A Landau-level droplet of eight spin-polarized fermions at L = 62 with Coulomb repulsion: bounds from smaller clusters

Eight spin-polarized fermions in the plane are restricted to one Landau level, with orbitals of angular momentum 0, 1, 2, … and total angular momentum L = 62, which leaves 4,417 states. A pair of relative angular momentum m (odd) has the energy V_m = (2m − 1)!!/(2m)!!, which is 1/r in the lowest level, scaled. Bound the least interaction energy E.

Bounds are rounded outwards (lower ones down, upper ones up), the certificate's constant down, and the first term of each S(x) up. Gaps come from the printed numbers.

The energy is Σ V_m n_m, where n_m ≥ 0 is the mean number of pairs with that m, so conditions on the n_m bound it from below. The m of the 28 pairs sum to 8/2 times the part of L that isn't in the centre of mass, so Σ m n_m ≤ 8·62/2 = 248, a mean m ≤ 62/7. The optimum, on the convex hull of V_m, is n₇ = 2 and n₉ = 26, with V₇ = 429/2048 and V₉ ≈ 0.1855, so E ≥ 2·(429/2048) + 26·0.1855 → 5.24.

The guiding-centre structure factor at wave number √x is a mean square. Averaged over directions, that says S(x) = 4 exp(x/2) + Σ n_m L_m(x) ≥ 0, with Laguerre's L_m. With the first term rounded up, that optimum has S(0.4) ≈ 4.89 + 2·(−0.458) + 26·(−0.492) ≈ −8.8. Imposing it at 19 points up to x = 5 gives 6.16, at n₃ ≈ 7.78, n₅ ≈ 7.82, n₁₁ ≈ 1.27, n₁₃ ≈ 4.41 and n₁₇ ≈ 6.72 (rounded afterwards). The rounded certificate is V_m ≥ 0.3598 − 0.012 m + 0.16 L_m(0.4) + 0.021 L_m(1.2) + 0.0012 L_m(1.5) for m = 1, 3, …, 61, so E ≥ 28·0.3598 − 0.012·248 − 0.16·4.89 − 0.021·7.29 − 0.0012·8.47 ≥ 6.15. The unrounded certificate, which isn't printed, proves the stronger 6.16.

Clusters give another bound. Let e_k(M) be the least energy of k particles with angular momentum M. Any k of the eight have the same energy per pair as the whole, and a mean internal M ≤ 62(k − 1)/7, so the lower convex hull of e_k over all M ≤ 62 bounds that energy. Only M near the mean are listed, but the hull also takes in the others, bounded by diagonalization or by the hull for k − 1.
k = 3, mean M ≤ 124/7: for M = 13 to 22, e₃ ≥ 0.6986, 0.6823, 0.6234, 0.6234, 0.6117, 0.5682, 0.5682, 0.5597, 0.5255, 0.5255. The hull rests on M = 15 and 18, so E ≥ (28/3)·[(2/21)·0.6234 + (19/21)·0.5682] ≥ 5.35.
k = 4, mean M ≤ 186/7: for M = 22 to 31, e₄ ≥ 1.3289, 1.3289, 1.305, 1.2838, 1.219, 1.219, 1.2018, 1.1857, 1.1322, 1.1322. The hull rests on M = 26 and 30, so E ≥ (28/6)·[(6/7)·1.219 + (1/7)·1.1322] ≥ 5.63.

From above, the best single configuration, in the orbitals 0, 5, 7, 8, 9, 10, 11, 12, has n₁, n₃, …, n₁₅ ≈ 3.51, 4.60, 4.50, 2.94, 1.87, 1.69, 2.10, 2.32 and, from all its unrounded n_m, E ≤ 6.79. Diagonalization gives 2.02, 6.05, 4.33, 2.94, 2.25, 2.03, 1.97, 1.90 and E ≤ 6.50.
bound | largest matrix | E ≥ | gap/6.50 | time
pairs | 1 | 5.24 | 19% | –
pairs and S(x) | 1 | 6.16 | 5.2% | 50 ms
k = 3 | 40 | 5.35 | 18% | 20 ms
k = 4 | 378 | 5.63 | 13% | 0.2 s

For L = 59 to 64, the best of these methods, rerun at each L, put E in [6.30, 6.69], [6.26, 6.58], [6.21, 6.56], [6.16, 6.50], [6.11, 6.39], [6.07, 6.37].